O₂¹⁴⁺ at a bond length of 0.4: a lower bound from the local energy of a Jastrow function, built term by term from a shortlist

Two electrons move around these fixed nuclei, with positions (x, y, z) in bohr:
  1: charge 8 at (0, 0, −0.2)
  2: charge 8 at (0, 0, 0.2)
E is the ground-state energy. In atomic units, without the constant repulsion between the nuclei, H = −∇²/2 + V, where ∇ acts on the coordinates of both electrons, u is the distance between them, and V is 1/u plus the sum over electrons and nuclei of −(charge)/(distance). Write Δ for ∇².
A variational calculation with many Gaussians gives −109.075, a little above E (computed). The task is to prove a lower bound without a basis set.

Terms that are alike share a coefficient, and are written as sums:
  Σ is over all the nuclei
  Σ_K is over the pair (1, 2), 0.40 apart
Inside a sum, a is an electron's distance from the first nucleus and b from the second. So |∇a| = 1 and Δa = 2/a, and c = ∇a·∇b is the cosine of the angle between the directions to the two nuclei. Also r² = x² + y² + z². A term for one electron stands for its sum over both.
Terms for both electrons depend on u and, inside a sum, on the electrons' distances a₁ and a₂ from the nucleus, on Hylleraas's coordinates s = a₁ + a₂ and t = a₁ − a₂, and on the scalar product h of their positions measured from it. In those terms p = a₁a₂, and c is instead h/p, the cosine of the angle between the electrons. Then
  |∇s|² = 2, |∇t|² = 2, |∇u|² = 2, |∇h|² = (s² + t²)/2, ∇s·∇t = 0, ∇s·∇u = s(1 − c)/u, ∇s·∇h = sc, ∇t·∇u = t(1 + c)/u, ∇t·∇h = −tc, ∇u·∇h = −u, Δs = 2s/p, Δt = −2t/p, Δu = 4/u, Δh = 0.
They may also use v = z/√(0.03 + r²) and w = z/(0.03 + r²), with a subscript for the electron.

The local energy of φ = exp(−S) is
  W = Hφ/φ = V + ΔS/2 − |∇S|²/2.
For any state ψ, integration by parts gives ⟨ψ|H − W|ψ⟩ = ∫|∇ψ − ψ∇φ/φ|²/2 ≥ 0, so E ≥ inf W (Barta's inequality). Here S must be finite inside the region. It may have cusps, but no kink across a surface, which would add a delta function to W. W is concave in the coefficients of S, so optimizing them is a convex problem with one constraint for each configuration, and only a few constraints are active. Adding a multiple of f to S changes W at the rate Δf/2 − ∇S·∇f. It can raise the best bound by at most its coefficient times the sum of these rates, weighted by the active constraints' Lagrange multipliers. Limits are for ε → 0⁺. Where W diverges, the constraint is that its leading coefficient is not negative, and the rates are those of that coefficient. The rates use the printed coefficients. Multipliers and optimized values are only computed. The multipliers add up to 1, apart from those where W diverges, and negligible ones are left out. “Proved” means that W ≥ the bound was verified for all configurations by interval arithmetic on boxes, with 1/r as a coordinate far away, and with each pole bounded through its coefficient. In six dimensions that is costly, so only the last S is proved. To keep it affordable, the optimization holds the coefficient of each pole at a nucleus above 0.096, and that of 1/u above 0.15. The proved bound is rounded down, and the gaps and the final percentage come from the printed energies.

Start with S = α Σ(a), a product of orbitals on all the nuclei. W's poles at the nuclei must not be negative, so α ≥ 8. But far away all the ∇a are parallel, so |∇S|² tends to at least 512, and the best bound is only −256. S needs each cusp only near its own nucleus.

The first new term comes from a scan of logarithms and reciprocals of sums over the nuclei, with constants sized from the charges and the variational calculation. Every candidate in turn is added, with all the coefficients roughly optimized, and one is picked by how much of the gap to the computed E it closes, with a penalty for its length. The other candidates shown are sampled afterwards, favouring those that gain, but leaving out any that beat it or nearly tie.

Round 1. About 20 candidates are tried for a term βf, including these:
  f = ln(Σ(1/(1 + a)²)), for which, with m for the sum, ∇m = Σ((−2/(1 + a)³)∇a), Δm = Σ(6/(1 + a)⁴ − 4/(a(1 + a)³)) and Δf = Δm/m − |∇m|²/m².
  f = ln(Σ(exp(−6a))), for which, with m for the sum, ∇m = Σ((−6 exp(−6a))∇a), Δm = Σ((36 − 12/a) exp(−6a)) and Δf = Δm/m − |∇m|²/m².
  f = ln(Σ(1/(0.3 + a)²)), for which, with m for the sum, ∇m = Σ((−2/(0.3 + a)³)∇a), Δm = Σ(6/(0.3 + a)⁴ − 4/(a(0.3 + a)³)) and Δf = Δm/m − |∇m|²/m².
With all the coefficients optimized again:
  f | best β | bound
  ln(Σ(1/(1 + a)²)) | −10 | −126.6
  ln(Σ(exp(−6a))) | −1.4 | −112.8
  ln(Σ(1/(0.3 + a)²)) | −2.0 | −133.0
Keep ln(Σ(exp(−6a))), so that S = α Σ(a) + β ln(Σ(exp(−6a))).
Refined further, the optimum has β ≈ −1.35 and α ≈ 0.658, and before rounding gives inf W ≈ −112.8 (computed), which leaves a gap of 3.7 to the computed E.
At the optimum, the active constraints are:
  (1) electron 1 at (−0.19, 0, 0), 0.28 from nuclei 1 and 2; electron 2 at (0.19, 0, 0), 0.28 from nuclei 1 and 2; u ≈ 0.38: multiplier 0.88
  (2) electron 1 at (0, 0, −0.26), 0.060 from nucleus 1; electron 2 at (0, 0, 0.26), 0.060 from nucleus 2; u ≈ 0.52: multiplier 0.12
  (3) electron 1 at (ε, 0, 0.2), on nucleus 2; electron 2 at (0.05, 0, −0.41), 0.22 from nucleus 1; u ≈ 0.61: εW → α − 5.5β − 8 (to three digits), multiplier 3.1

Later terms often gain nothing until others are there, so a larger search, which is not shown, first makes a shortlist. From about 140 simple terms, sized in the same way, it adds many to S, picking each to reduce the mean square of W's shortfall below a goal near the computed E. It then drops the least useful of them until eight are left, and repeats the adding and dropping twice more.
The later rounds go back to the S of round 1, and only decide in what order to add these terms, and when to stop. Each optimizes roughly with every unused one, then fully with the three that look best, and keeps the best of those. Their pairs are tried too, and the best pair is kept instead if it does clearly better and none of the three gains much alone. Only then are the pairs shown, without near-ties. A few other terms are drawn at random for comparison. They are never kept, and are left out if they nearly tie with the best of the three, or beat it.

Round 2. The shortlist has eight candidates for a term γf, and these look best:
  f = u/(0.5 + u), Δf = 4/(u(0.5 + u)) − 8/(0.5 + u)² + 4u/(0.5 + u)³.
  f = Σ_K((a − b)⁴), Δf = Σ_K(8(a − b)³/a − 8(a − b)³/b + 24(1 − c)(a − b)²).
  f = 1/(0.05 + r²), Δf = 8r²/(0.05 + r²)³ − 6/(0.05 + r²)².
Others, for comparison:
  f = z²/√(0.02 + r²), Δf = −7z²/((0.02 + r²)√(0.02 + r²)) + 3r²z²/((0.02 + r²)²√(0.02 + r²)) + 2/√(0.02 + r²).
  f = ln(Σ(exp(−15a))), for which, with m for the sum, ∇m = Σ((−15 exp(−15a))∇a), Δm = Σ((225 − 30/a) exp(−15a)) and Δf = Δm/m − |∇m|²/m².
With all the coefficients optimized again:
  f | rates at (1), (2), (3) | weighted sum | best γ | bound
  u/(0.5 + u) | −6.4, −8.1, 0 | −6.6 | −0.16 | −111.7
  Σ_K((a − b)⁴) | 0, −7.4, −0.26 | −1.7 | −0.40 | −112.1
  1/(0.05 + r²) | 310, 610, 0 | 350 | 0.0017 | −112.3
  z²/√(0.02 + r²) | 8.4, −26, 0 | 4.3 | 0.13 | −112.5
  ln(Σ(exp(−15a))) | 140, −220, −15 | 50 | 0.012 | −112.5
Keep u/(0.5 + u), so that S = α Σ(a) + β ln(Σ(exp(−6a))) + γu/(0.5 + u).
Refined further, the optimum has γ ≈ −0.158, β ≈ −1.35 and α ≈ 0.676, and before rounding gives inf W ≈ −111.72 (computed), which leaves a gap of 2.6.
At the optimum, the active constraints are:
  (1) electron 1 at (0.137, 0, 0.128), 0.15 from nucleus 2; electron 2 at (0.137, 0, −0.128), 0.15 from nucleus 1; u ≈ 0.26: multiplier 0.53
  (2) electron 1 at (−0.19, 0, 0), 0.28 from nuclei 1 and 2; electron 2 at (0.19, 0, 0), 0.28 from nuclei 1 and 2; u ≈ 0.38: multiplier 0.27
  (3) electron 1 at (0, 0, 0.26), 0.060 from nucleus 2; electron 2 at (0, 0, −0.26), 0.060 from nucleus 1; u ≈ 0.52: multiplier 0.2
  (4) electron 1 at (ε, 0, 0.2), on nucleus 2; electron 2 at (0.17, 0, −0.23), 0.17 from nucleus 1; u ≈ 0.46: εW → α − 5.5β − 8 (to three digits), multiplier 0.27

Round 3. The shortlist has seven candidates for a term δf, and these look best:
  f = v₁v₂.
  f = ln(Σ(a)), for which, with m for the sum, ∇m = Σ((1)∇a), Δm = Σ(2/a) and Δf = Δm/m − |∇m|²/m².
  f = 1/(0.05 + r²).
Others, for comparison:
  f = (v₁ − v₂)²/(0.5 + u).
  f = Σ(ln(0.5 + a)), Δf = Σ(2/(a(0.5 + a)) − 1/(0.5 + a)²).
  f = Σ(t²/(0.5 + u)), Δf = Σ(4/(0.5 + u) − 4t²/(p(0.5 + u)) − 4t²(2 + c)/(u(0.5 + u)²) + 4t²/(0.5 + u)³).
With all the coefficients optimized again:
  f | rates at (1), (2), (3), (4) | weighted sum | best δ | bound
  v₁v₂ | 2.6, 0, 36, 0 | 8.6 | 0.081 | −111.53
  ln(Σ(a)) | −4.2, −12, −14, 2.5 | −7.6 | −0.11 | −111.37
  1/(0.05 + r²) | 93, 300, 600, 0 | 250 | 0.0013 | −111.46
  (v₁ − v₂)²/(0.5 + u) | −21, 34, −100, 0 | −22 | −0.0084 | −111.63
  Σ(ln(0.5 + a)) | −2.2, −7.4, 6.8, 2.0 | −1.3 | −0.093 | −111.64
  Σ(t²/(0.5 + u)) | 3.70, 4.55, −13.6, −0.961 | 0.21 | no gain (meaning under about 1% of what is left to gain)
Keep ln(Σ(a)), so that S = α Σ(a) + β ln(Σ(exp(−6a))) + γu/(0.5 + u) + δ ln(Σ(a)).
Refined further, the optimum has δ ≈ −0.111, γ ≈ −0.202, β ≈ −1.36 and α ≈ 0.916, and before rounding gives inf W ≈ −111.37 (computed), which leaves a gap of 2.3.
At the optimum, the active constraints are:
  (1) electron 1 at (−0.26, 0, 0), 0.33 from nuclei 1 and 2; electron 2 at (0.26, 0, 0), 0.33 from nuclei 1 and 2; u ≈ 0.52: multiplier 0.55
  (2) electron 1 at (0.15, 0, 0.11), 0.17 from nucleus 2; electron 2 at (0.15, 0, −0.11), 0.17 from nucleus 1; u ≈ 0.22: multiplier 0.45
  (3) electron 1 at (ε, 0, 0.2), on nucleus 2; electron 2 at (0.34, 0, −0.11), 0.35 from nucleus 1; u ≈ 0.46: εW → α − 5.5β + 2.5δ − 8 (to three digits), multiplier 6.5

Round 4. The shortlist has six candidates for a term ηf, and these look best:
  f = Σ_K(1/(0.005 + ab)), Δf = Σ_K(−2a/(b(0.005 + ab)²) − 2b/(a(0.005 + ab)²) − 2c/(0.005 + ab)² + 2a²/(0.005 + ab)³ + 2b²/(0.005 + ab)³ + 4abc/(0.005 + ab)³).
  f = 1/(0.05 + r²).
  f = Σ_K((a − b)⁴).
Others, for comparison:
  f = Σ(1/((0.02 + a₁²)(0.02 + a₂²))).
  f = Σ(√(0.05 + a²)), Δf = Σ(3/√(0.05 + a²) − a²/((0.05 + a²)√(0.05 + a²))).
With all the coefficients optimized again:
  f | rates at (1), (2), (3) | weighted sum | best η | bound
  Σ_K(1/(0.005 + ab)) | 640, 1100, −16000 | −100000 | −0.0000057 | −110.85
  1/(0.05 + r²) | 470, 140, 0 | 320 | 0.00082 | −111.11
  Σ_K((a − b)⁴) | 0, 0.81, −0.26 | −1.3 | −0.52 | −110.92
  Σ(1/((0.02 + a₁²)(0.02 + a₂²))) | 8300, 13000, 0 | 10000 | 0.000026 | −111.11
  Σ(√(0.05 + a²)) | −8.1, 3.3, 0 | −3.0 | −0.12 | −111.03
Keep Σ_K(1/(0.005 + ab)), so that S = α Σ(a) + β ln(Σ(exp(−6a))) + γu/(0.5 + u) + δ ln(Σ(a)) + η Σ_K(1/(0.005 + ab)).
Refined further, the optimum has η ≈ −0.00000586, δ ≈ −0.126, γ ≈ −0.178, β ≈ −1.33 and α ≈ 0.977, and before rounding gives inf W ≈ −110.85 (computed), which leaves a gap of 1.8.
At the optimum, the active constraints are:
  (1) electron 1 at (0.25, 0, 0), 0.32 from nuclei 1 and 2; electron 2 at (−0.25, 0, 0), 0.32 from nuclei 1 and 2; u ≈ 0.50: multiplier 0.43
  (2) electron 1 at (0, 0, 0.28), 0.080 from nucleus 2; electron 2 at (0, 0, −0.28), 0.080 from nucleus 1; u ≈ 0.56: multiplier 0.29
  (3) electron 1 at (0, 0, −0.09), 0.11 from nucleus 1; electron 2 at (0, 0, 0.09), 0.11 from nucleus 2; u ≈ 0.18: multiplier 0.28
  (4) electron 1 at (ε, 0, 0.2), on nucleus 2; electron 2 at (0.22, 0, −0.16), 0.22 from nucleus 1; u ≈ 0.42: εW → α − 5.5β + 2.5δ − 16000η − 8 (to three digits), multiplier 0.11

Round 5. The shortlist has five candidates for a term ζf, and these look best:
  f = v₁v₂.
  f = Σ_K((a − b)⁴).
  f = (v₁ − v₂)²/(0.2 + u).
Others, for comparison:
  f = Σ(h/(0.3 + s)²), Δf = Σ(−4hs/(p(0.3 + s)³) − 4sc/(0.3 + s)³ + 12h/(0.3 + s)⁴).
  f = ln(Σ(1/(0.1 + a)²)), for which, with m for the sum, ∇m = Σ((−2/(0.1 + a)³)∇a), Δm = Σ(6/(0.1 + a)⁴ − 4/(a(0.1 + a)³)) and Δf = Δm/m − |∇m|²/m².
  f = Σ(t²u/(0.3 + s)²), Δf = Σ(4t²(2 + c)/(u(0.3 + s)²) + 4u/(0.3 + s)² − 4t²u/(p(0.3 + s)²) + 4st²(c − 1)/(u(0.3 + s)³) − 4st²u/(p(0.3 + s)³) + 12t²u/(0.3 + s)⁴).
With all the coefficients optimized again:
  f | rates at (1), (2), (3), (4) | weighted sum | best ζ | bound
  v₁v₂ | 0, 32, 9.0, 0 | 12 | 0.020 | −110.71
  Σ_K((a − b)⁴) | 0, −5.3, 1.7, −0.26 | −1.1 | −0.30 | −110.60
  (v₁ − v₂)²/(0.2 + u) | 31, −89, −200, 0 | −68 | −0.0059 | −110.61
  Σ(h/(0.3 + s)²) | 8.1, 16, −11, 0 | 5.0 | 0.030 | −110.73
  ln(Σ(1/(0.1 + a)²)) | 45, 3.3, −15, −19 | 14 | 0.0021 | −110.83
  Σ(t²u/(0.3 + s)²) | 2.3, −14, 7.1, −1.1 | −1.2 | −0.022 | −110.83
Keep Σ_K((a − b)⁴), so that S = α Σ(a) + β ln(Σ(exp(−6a))) + γu/(0.5 + u) + δ ln(Σ(a)) + η Σ_K(1/(0.005 + ab)) + ζ Σ_K((a − b)⁴).
Refined further, the optimum has ζ ≈ −0.295, η ≈ −0.00000529, δ ≈ −0.129, γ ≈ −0.156, β ≈ −1.31 and α ≈ 1.05, and before rounding gives inf W ≈ −110.6 (computed), which leaves a gap of 1.5.
At the optimum, the active constraints are:
  (1) electron 1 at (0.11, 0, 0.23), 0.11 from nucleus 2; electron 2 at (0.15, 0, −0.17), 0.15 from nucleus 1; u ≈ 0.40: multiplier 0.28
  (2) electron 1 at (−0.27, 0, 0), 0.34 from nuclei 1 and 2; electron 2 at (0.27, 0, 0), 0.34 from nuclei 1 and 2; u ≈ 0.54: multiplier 0.26
  (3) electron 1 at (0, 0, 0.12), 0.080 from nucleus 2; electron 2 at (0, 0, −0.12), 0.080 from nucleus 1; u ≈ 0.24: multiplier 0.24
  (4) electron 1 at (0.03, 0, 0.29), 0.095 from nucleus 2; electron 2 at (0.03, 0, −0.29), 0.095 from nucleus 1; u ≈ 0.58: multiplier 0.22
  (5) electron 1 at (ε, 0, 0.2), on nucleus 2; electron 2 at (0.22, 0, −0.16), 0.22 from nucleus 1; u ≈ 0.42: εW → α − 5.5β + 2.5δ − 16000η − 0.256ζ − 8 (to three digits), multiplier 0.1

Round 6. The shortlist has four candidates for a term κf, and these look best:
  f = Σ(t²/(0.2 + u)²), Δf = Σ(4/(0.2 + u)² − 4t²/(p(0.2 + u)²) − 8t²(2 + c)/(u(0.2 + u)³) + 12t²/(0.2 + u)⁴).
  f = v₁v₂.
  f = (v₁ − v₂)²/(0.2 + u).
Others, for comparison:
  f = Σ(t²/((0.5 + s)²(0.5 + u))).
  f = Σ(t²/(0.2 + s)²), Δf = Σ(4/(0.2 + s)² − 4t²/(p(0.2 + s)²) − 4st²/(p(0.2 + s)³) + 12t²/(0.2 + s)⁴).
  f = Σ_K(ln(0.05 + (a − b)²)), Δf = Σ_K(4(a − b)/(a(0.05 + (a − b)²)) − 4(a − b)/(b(0.05 + (a − b)²)) + 4(1 − c)/(0.05 + (a − b)²) + 8(a − b)²(c − 1)/(0.05 + (a − b)²)²).
  f = Σ(u²/(0.2 + s)³), Δf = Σ(12/(0.2 + s)³ − 12s(1 − c)/(0.2 + s)⁴ − 6su²/(p(0.2 + s)⁴) + 24u²/(0.2 + s)⁵).
With all the coefficients optimized again:
  f | rates at (1), (2), (3), (4), (5) | weighted sum | best κ | bound
  Σ(t²/(0.2 + u)²) | 2.5, 7.3, −52, 9.1, −2.2 | −8.1 | −0.026 | −110.44
  v₁v₂ | 8.9, 0, 11, 29, 0 | 12 | 0.045 | −110.43
  (v₁ − v₂)²/(0.2 + u) | −61, 26, −220, −73, 0 | −79 | −0.0073 | −110.33
  Σ(t²/((0.5 + s)²(0.5 + u))) | 3.3, 2.8, −5.9, 1.3, −1.6 | 0.36 | no gain
  Σ(t²/(0.2 + s)²) | 8.8, 5.3, 1.6, −2.0, −3.7 | 3.4 | 0.0073 | −110.58
  Σ_K(ln(0.05 + (a − b)²)) | −17, 57, 0.78, −64, −3.8 | −4.2 | no gain
  Σ(u²/(0.2 + s)³) | 20, −17, 76, −38, −3.6 | 11 | 0.011 | −110.50
Keep (v₁ − v₂)²/(0.2 + u), so that S = α Σ(a) + β ln(Σ(exp(−6a))) + γu/(0.5 + u) + δ ln(Σ(a)) + η Σ_K(1/(0.005 + ab)) + ζ Σ_K((a − b)⁴) + κ(v₁ − v₂)²/(0.2 + u).
Refined further, the optimum has κ ≈ −0.00715, ζ ≈ −0.351, η ≈ −0.00000598, δ ≈ −0.124, γ ≈ −0.213, β ≈ −1.3 and α ≈ 1.07, and before rounding gives inf W ≈ −110.33 (computed), which leaves a gap of 1.3.
At the optimum, the active constraints are:
  (1) electron 1 at (−0.23, 0, 0.1), 0.25 from nucleus 2; electron 2 at (0.23, 0, −0.1), 0.25 from nucleus 1; u ≈ 0.50: multiplier 0.6
  (2) electron 1 at (0.032, 0, 0.184), 0.036 from nucleus 2; electron 2 at (0.218, 0, −0.078), 0.25 from nucleus 1; u ≈ 0.32: multiplier 0.33
  (3) electron 1 at (0.17, 0, 0.16), 0.17 from nucleus 2; electron 2 at (0.17, 0, −0.16), 0.17 from nucleus 1; u ≈ 0.32: multiplier 0.07
  (4) electron 1 at (0.08, 0, 0.13), 0.11 from nucleus 2; electron 2 at (0.08 + 0.7ε, −0.6ε, 0.13 − 0.4ε), 0.11 from nucleus 2; u → 0: εW → 3.98γ + 0.995 (to three digits), multiplier 0.52
  (5) electron 1 at (ε, 0, 0.2), on nucleus 2; electron 2 at (0.22, 0, −0.16), 0.22 from nucleus 1; u ≈ 0.42: εW → α − 5.5β + 2.5δ − 16000η − 0.256ζ − 8 (to three digits), multiplier 0.024

Round 7. The shortlist has three candidates for a term νf:
  f = Σ(t²/(0.2 + u)²).
  f = 1/(0.05 + r²).
  f = v₁v₂.
Others, for comparison:
  f = ln(Σ(1/(0.3 + a)²)).
  f = ln(0.02 + r²), Δf = 6/(0.02 + r²) − 4r²/(0.02 + r²)².
  f = (w₁ − w₂)².
  f = Σ(u²/(0.2 + s)²), Δf = Σ(12/(0.2 + s)² − 8s(1 − c)/(0.2 + s)³ − 4su²/(p(0.2 + s)³) + 12u²/(0.2 + s)⁴).
With all the coefficients optimized again:
  f | rates at (1), (2), (3), (4), (5) | weighted sum | best ν | bound
  Σ(t²/(0.2 + u)²) | 11, −54, 3.1, 0, −2.2 | −11 | −0.026 | −110.14
  1/(0.05 + r²) | 430, −23, 350, 0, 0 | 270 | 0.00054 | −110.22
  v₁v₂ | −0.42, 2.6, 2.4, 0, 0 | 0.77 | no gain
  ln(Σ(1/(0.3 + a)²)) | 28, −77, 25, 0, −5.6 | −7.0 | −0.030 | −110.18
  ln(0.02 + r²) | −50, 15, −35, 0, 0 | −28 | −0.0046 | −110.23
  (w₁ − w₂)² | 314, −576, 227, 0, 0 | 14 | no gain
  Σ(u²/(0.2 + s)²) | −19, 15, 21, 0, −1.5 | −5.0 | −0.0072 | −110.30
Keep Σ(t²/(0.2 + u)²), so that S = α Σ(a) + β ln(Σ(exp(−6a))) + γu/(0.5 + u) + δ ln(Σ(a)) + η Σ_K(1/(0.005 + ab)) + ζ Σ_K((a − b)⁴) + κ(v₁ − v₂)²/(0.2 + u) + ν Σ(t²/(0.2 + u)²).
Refined further, the optimum has ν ≈ −0.0263, κ ≈ −0.00571, ζ ≈ −0.321, η ≈ −0.0000201, δ ≈ −0.159, γ ≈ −0.211, β ≈ −1.29 and α ≈ 1.13, and before rounding gives inf W ≈ −110.14 (computed), which leaves a gap of 1.1.

Round 8. The shortlist has two candidates for a term τf:
  f = 1/(0.05 + r²).
  f = v₁v₂.
Others, for comparison:
  f = Σ_K(ab/(0.5 + a + b)), Δf = Σ_K(2a/(b(0.5 + a + b)) + 2b/(a(0.5 + a + b)) + 2c/(0.5 + a + b) − 2a(2 + c)/(0.5 + a + b)² − 2b(2 + c)/(0.5 + a + b)² + 4ab(1 + c)/(0.5 + a + b)³).
  f = z²/√(0.02 + r²).
  f = z²/√(1/200 + r²), Δf = −7z²/((1/200 + r²)√(1/200 + r²)) + 3r²z²/((1/200 + r²)²√(1/200 + r²)) + 2/√(1/200 + r²).
With all the coefficients optimized again:
  f | best τ | bound
  1/(0.05 + r²) | 0.00022 | −110.11
  v₁v₂ | 0.038 | −110.04
  Σ_K(ab/(0.5 + a + b)) | 0.36 | −110.12
  z²/√(0.02 + r²) | no gain
  z²/√(1/200 + r²) | 0.021 | −110.12
One pair, as τf + ξg:
  f | g | best τ, ξ | bound
  v₁v₂ | 1/(0.05 + r²) | 0.065, 0.00089 | −109.92
Keep v₁v₂ and 1/(0.05 + r²), so that S = α Σ(a) + β ln(Σ(exp(−6a))) + γu/(0.5 + u) + δ ln(Σ(a)) + η Σ_K(1/(0.005 + ab)) + ζ Σ_K((a − b)⁴) + κ(v₁ − v₂)²/(0.2 + u) + ν Σ(t²/(0.2 + u)²) + τv₁v₂ + ξ/(0.05 + r²).
Refined further, the optimum has ξ ≈ 0.000884, τ ≈ 0.0658, ν ≈ −0.0292, κ ≈ −0.00336, ζ ≈ −0.486, η ≈ −0.0000131, δ ≈ −0.122, γ ≈ −0.204, β ≈ −1.27 and α ≈ 1.15, and before rounding gives inf W ≈ −109.92 (computed), which leaves a gap of 0.85.

With the coefficients rounded one at a time, optimizing the rest again, and with room left for the interval arithmetic,
  S = 1.166 Σ(a) − 1.27 ln(Σ(exp(−6a))) − 0.2u/(0.5 + u) − 0.13 ln(Σ(a)) − 0.00002 Σ_K(1/(0.005 + ab)) − 0.5 Σ_K((a − b)⁴) − 0.003(v₁ − v₂)²/(0.2 + u) − 0.03 Σ(t²/(0.2 + u)²) + 0.06v₁v₂ + 0.0009/(0.05 + r²)
is proved to give E ≥ −110. Without the electrons' repulsion the energy would be −113.05 (computed), so the bound recovers about 77% of what the repulsion adds.